An electron on a dipole of charges ±1 at a separation of 3: finding a lower bound with a short, complete proof

An electron moves around two fixed point charges on the z axis: A, of charge 1, at z = −1.5, and B, of charge −1, at z = 1.5. Its distances are a from A and b from B. E is the ground-state energy. In atomic units, without the constant Coulomb energy between A and B,
  H = −∇²/2 + V, with V = 1/b − 1/a.
A large variational calculation gives a computed E, which guides the searches but is not used in the proofs. The task is to prove a lower bound without a basis set, and to find an upper bound.

Use the prolate spheroidal coordinates λ = (a + b)/3 and μ = (a − b)/3, and let p = λ² − μ², so that λ ≥ 1, −1 ≤ μ ≤ 1 and V = 4μ/(3p). The lowest state is unique and has no nodes, so it is a function of λ and μ. With Δ = ∇²,
  |∇λ|² = 4(λ² − 1)/(9p), |∇μ|² = 4(1 − μ²)/(9p), ∇λ·∇μ = 0, Δλ = 8λ/(9p), Δμ = −8μ/(9p).

The local energy of φ = exp(−S) is
  W = Hφ/φ = V + ΔS/2 − |∇S|²/2.
For any state ψ of this form, integration by parts gives ⟨ψ|H − W|ψ⟩ = ∫|∇ψ − ψ∇φ/φ|²/2 ≥ 0, so E ≥ inf W (Barta's inequality). Here S must be finite inside the region. It may have cusps, but no kink across a surface, which would add a delta function to W. To be checked by hand, the proof must be short, so allow at most 20 terms in the numerator of W minus a constant, as one fraction in λ and μ. Limits are for ε → 0⁺. Proved bounds are rounded outwards, the window comes from the printed bounds, and its percentage is rounded up.

A beam search adds simple terms to S one at a time, within that limit, with constants sized from the variational calculation. At each step it keeps up to three forms of S, judged by their gap to the computed E and the length of the numerator, and in all it tries about 100. The steps below retrace the winning form, and show in hindsight that all but the last fall short of the final bound. Each new term is compared with others that are picked afterwards, from those that do clearly worse, or from the best few of those that are too long for the search.

Start with S = αλ + βμ, for which
  W = −2α²(λ² − 1)/(9p) − 2β²(1 − μ²)/(9p) + 4αλ/(9p) + 4(3 − β)μ/(9p).
A search over simple configurations finds a few that bound inf W from above.
  At λ = 1, μ = ε − 1 (at A), εW tends to C₁ = 2α/9 + 2β/9 − 2/3, which must not be negative.
  At λ = 1/ε + 1, μ = 0 (far away, in the midplane), W tends to W₁ = −2α²/9.
  At λ = 1, μ = −0.5 (between A and B, 0.75 from A), W is W₂ = −2β²/9 + 16α/27 + 8β/27 − 8/9.
So inf W ≤ 2W₁/3 + W₂/3 + 2C₁/3 = −4α²/27 − 2β²/27 + 28α/81 + 20β/81 − 20/27 = −1/3 − (6α − 7)²/243 − 2(3β − 5)²/243. Whatever the coefficients, that is at most −0.33.

Some candidates for a term γf, with all the coefficients optimized (computed):
  f | terms in the numerator | best γ | inf W
  λ² | 7 | no gain (meaning under about 1% of what is left to gain)
  ln(λ) | 7 | 0.46 | −0.225
  1/λ² | 10 | −0.21 | −0.267
  ln(λ² + μ²) | 19 | 0.27 | −0.240
  ln(1.5 + μ) | 11 | −0.080 | −0.344
  μ²/(3 + λ) | 24 | 0.41 | −0.343
Another candidate within the limit, λ/(3 + λ), does better at this step. But the winning form has f = ln(λ), for which Δf = 4(1/λ² + 1)/(9p), so that S = αλ + βμ + γ ln(λ) and
  W = −2γ(λ² − 1)/(9λ²p) + 4γ/(9p) − 2β²(1 − μ²)/(9p) + 4αλ/(9p) + 4(3 − β)μ/(9p) − 2(γ/λ + α)²(λ² − 1)/(9p).
A search over simple configurations finds a few that bound inf W from above.
  At λ = 1.5, μ = −0.75 (1.1 from A), W is W₁ = −40α²/243 − 160αγ/729 − 14β²/243 − 160γ²/2187 + 32α/81 + 16β/81 + 416γ/2187 − 16/27.
  At λ = 1/ε + 1, μ = 0.5 (far away, on the side of B), W tends to W₂ = −2α²/9.
  At λ = 1, μ = −2/3 (between A and B, 0.50 from A), W is W₃ = −2β²/9 + 4α/5 + 8β/15 + 4γ/5 − 8/5.
So inf W ≤ 4W₁/5 + 2W₂/15 + W₃/15 = −196α²/1215 − 128αγ/729 − 74β²/1215 − 128γ²/2187 + 748α/2025 + 392β/2025 + 11236γ/54675 − 392/675, which is concave. Whatever the coefficients, that is at most −0.215.

Some candidates for a term δf, with all the coefficients optimized (computed):
  f | terms in the numerator | best δ | inf W
  λμ | 11 | no gain
  1/(1.5 + μ) | 27 | 0.028 | −0.219
  1/λ | 9 | 0.29 | −0.213
  1/(3 − μ) | 27 | 7.9 | −0.206
  μ² | 9 | 0.13 | −0.210
Another candidate within the limit, ln(2 − μ), does better at this step. But the winning form has f = μ², for which Δf = 8(1 − 3μ²)/(9p), so that S = αλ + βμ + γ ln(λ) + δμ² and
  W = −2γ(λ² − 1)/(9λ²p) + 4δ(1 − μ²)/(9p) + 4γ/(9p) + 4αλ/(9p) + 4(3 − β)μ/(9p) − 8δμ²/(9p) − 2(γ/λ + α)²(λ² − 1)/(9p) − 2(1 − μ²)(β + 2δμ)²/(9p).
A search over simple configurations finds a few that bound inf W from above.
  At λ = 1.5, μ = −0.5 (1.5 from A), W is W₁ = −5α²/36 − 5αγ/27 − β²/12 + βδ/6 − 5γ²/81 − δ²/12 + α/3 + β/9 + 13γ/81 + δ/18 − 1/3.
  At λ = 1/ε + 1, μ = 0 (far away, in the midplane), W tends to W₂ = −2α²/9.
  At λ = 1.2, μ = −1 (on the axis, 0.30 from A), W is W₃ = −2α²/9 − 10αγ/27 − 25γ²/162 + 40α/33 + 100β/99 + 1525γ/1782 − 200δ/99 − 100/33.
So inf W ≤ 8W₁/11 + 42W₂/275 + 3W₃/25 = −16α²/99 − 266αγ/1485 − 2β²/33 + 4βδ/33 − 113γ²/1782 − 2δ²/33 + 64α/165 + 20β/99 + 391γ/1782 − 20δ/99 − 20/33, which is concave. Whatever the coefficients, that is at most −0.204.

Some candidates for a term ηf, with all the coefficients optimized (computed):
  f | terms in the numerator | best η | inf W
  ln(λ² + μ²) | 27 | 0.074 | −0.2074
  ln(2 + λ²) | 21 | 0.24 | −0.1947
  1/λ | 11 | 0.29 | −0.1971
  μ/λ | 15 | −0.086 | −0.2082
  μ⁶ | 15 | −0.0048 | −0.2082
  λ² | 11 | no gain
The winning form has f = 1/λ, for which Δf = −8/(9λ³p), so that S = αλ + βμ + γ ln(λ) + δμ² + η/λ.
The optimum has α ≈ 0.942, β ≈ 1.91, γ ≈ 0.708, δ ≈ 0.133 and η ≈ 0.290. To leave room to round the coefficients, aim for E ≥ −0.198. No short proof of that is found, so settle for E ≥ −0.2.

Round the coefficients to fractions one at a time, optimizing the rest again. Repeat with larger denominators, and keep the shortest proof found. With S = 0.94λ + 1.9125μ + 0.71 ln(λ) + 0.135μ² + 0.29/λ,
  p(V + 0.2) = λ²/5 + 4μ/3 − μ²/5
  pΔS/2 = −29/(225λ³) + 71/(450λ²) + 71/450 + 94λ/225 + 3/50 − 17μ/20 − 9μ²/50
  p|∇S|²/2 = 2(λ² − 1)(−0.29/λ² + 0.71/λ + 0.94)²/9 + 2(1 − μ²)(153/80 + 27μ/100)²/9
The variables separate, as p(W + 0.2) = F + G with
  F = −29/(225λ³) + 71/(450λ²) + 71/450 + 94λ/225 + λ²/5 − 2(λ² − 1)(−0.29/λ² + 0.71/λ + 0.94)²/9
  G = 3/50 + 29μ/60 − 19μ²/50 − 2(1 − μ²)(153/80 + 27μ/100)²/9
Numerically, F is lowest near λ = 1.00, at 0.8044, and G near μ = −1.00, at −0.8033. As p > 0, it is enough to prove F ≥ 0.804 and G ≥ −0.804.
Clearing the denominators of F,
  N = 45000λ⁴(F − 0.804) = 841 − 9918λ + 5848λ² + 17466λ³ − 19833λ⁴ + 5452λ⁵ + 164λ⁶
Put λ = 1 + w, with w ≥ 0. Then
  N = 20 + 3088w − 3772w² − 4066w³ + 9887w⁴ + 6436w⁵ + 164w⁶
Rounding each coefficient down gives N ≥ 20Q, where
  Q = 1 + 150w − 200w² − 250w³ + 450w⁴ + 300w⁵ + 5w⁶
    Its terms come closest to cancelling near w = 0.57, so try simple squares, including some that are small there, and choose among them by linear programming:
    = 10w(3 − 5w)² + 75w²(1 − 2w)² + 100w(1 − 3w²)²/3 + 1 + 80w/3 + 25w² + 150w⁴ + 5w⁶
Clearing the denominators of G,
  M = 240000(0.804 + G) = 12285 + 60920μ + 99987μ² + 55080μ³ + 3888μ⁴
Put μ = 1 − 2v, with 0 ≤ v ≤ 1. Then
  M = 232160 − 883372v + 1154220v² − 565056v³ + 62208v⁴ = 2(1 − v)(11000 + 27v²)(3 − 4v)² + 7509(1 − v)²(3 − 4v)²/2 + 53v(4 − 7v²)²/3 + (1 − v²)(2217 + 206v + 150v² + 10v³)/6 + v⁴
In the final forms, every term is a product of squares and of factors that are nonnegative in the allowed ranges, so W ≥ −0.2 everywhere, and E ≥ −0.2.

For an upper bound, try ψ = P exp(−S), with S = αλ and P a polynomial. With the parameters optimized (computed), a constant polynomial gives 0.00000. Add up to three more terms, one at a time, for as long as each closes at least 5% of the gap to the computed E and leaves the working short.
For the first of them, 10 candidates are tried. The best, and a few of those that do clearly worse, would give:
  μ³: −0.04814
  λμ: −0.09389
  λμ²: 0.00000
  μ: −0.11884
  λ³: 0.00000
Keep μ.
The other nine are tried for the next term, and are listed in the same way:
  μ²: −0.18152
  λμ: −0.11884
  λ³: −0.11896
  μ⁴: −0.16882
Keep μ².
The other eight are tried for the next term, and are listed in the same way:
  μ⁴: −0.18153
  μ³: −0.18927
  λ²: −0.18154
  λ³: −0.18160
  λ: −0.18152
Keep μ³.

Take S = 5λ/4 and P = 6 − 13μ + 13μ² − 6μ³. By the variational principle E ≤ ⟨WP² + |∇P|²/2⟩/⟨P²⟩, where ⟨X⟩ is the mean of X with weight exp(−2S). Here
  W = V + ΔS/2 − |∇S|²/2 = (25 + 40λ + 96μ − 25λ²)/(72p)
  P² = 36 − 156μ + 325μ² − 410μ³ + 325μ⁴ − 156μ⁵ + 36μ⁶
  |∇P|²/2 = 2(169 − 676μ + 975μ² − 260μ³ − 820μ⁴ + 936μ⁵ − 324μ⁶)/(9p)
The volume element is proportional to λ² − μ², with μ from −1 to 1 and λ from 1 to ∞. Every integrand is then a polynomial times exp(−kλ), and the integrals Aₙ of λⁿ exp(−kλ) obey Aₙ = A₀ + nAₙ₋₁/k.
With the exact means, ⟨P²⟩ ≈ 183.168 and ⟨WP² + |∇P|²/2⟩ ≈ −34.6600, which proves E ≤ −0.18922.

Together, −0.2 ≤ E ≤ −0.18922, a window of 0.01078. The continuum starts at 0, so the state is bound, and the window is at most 5.7% of its binding energy.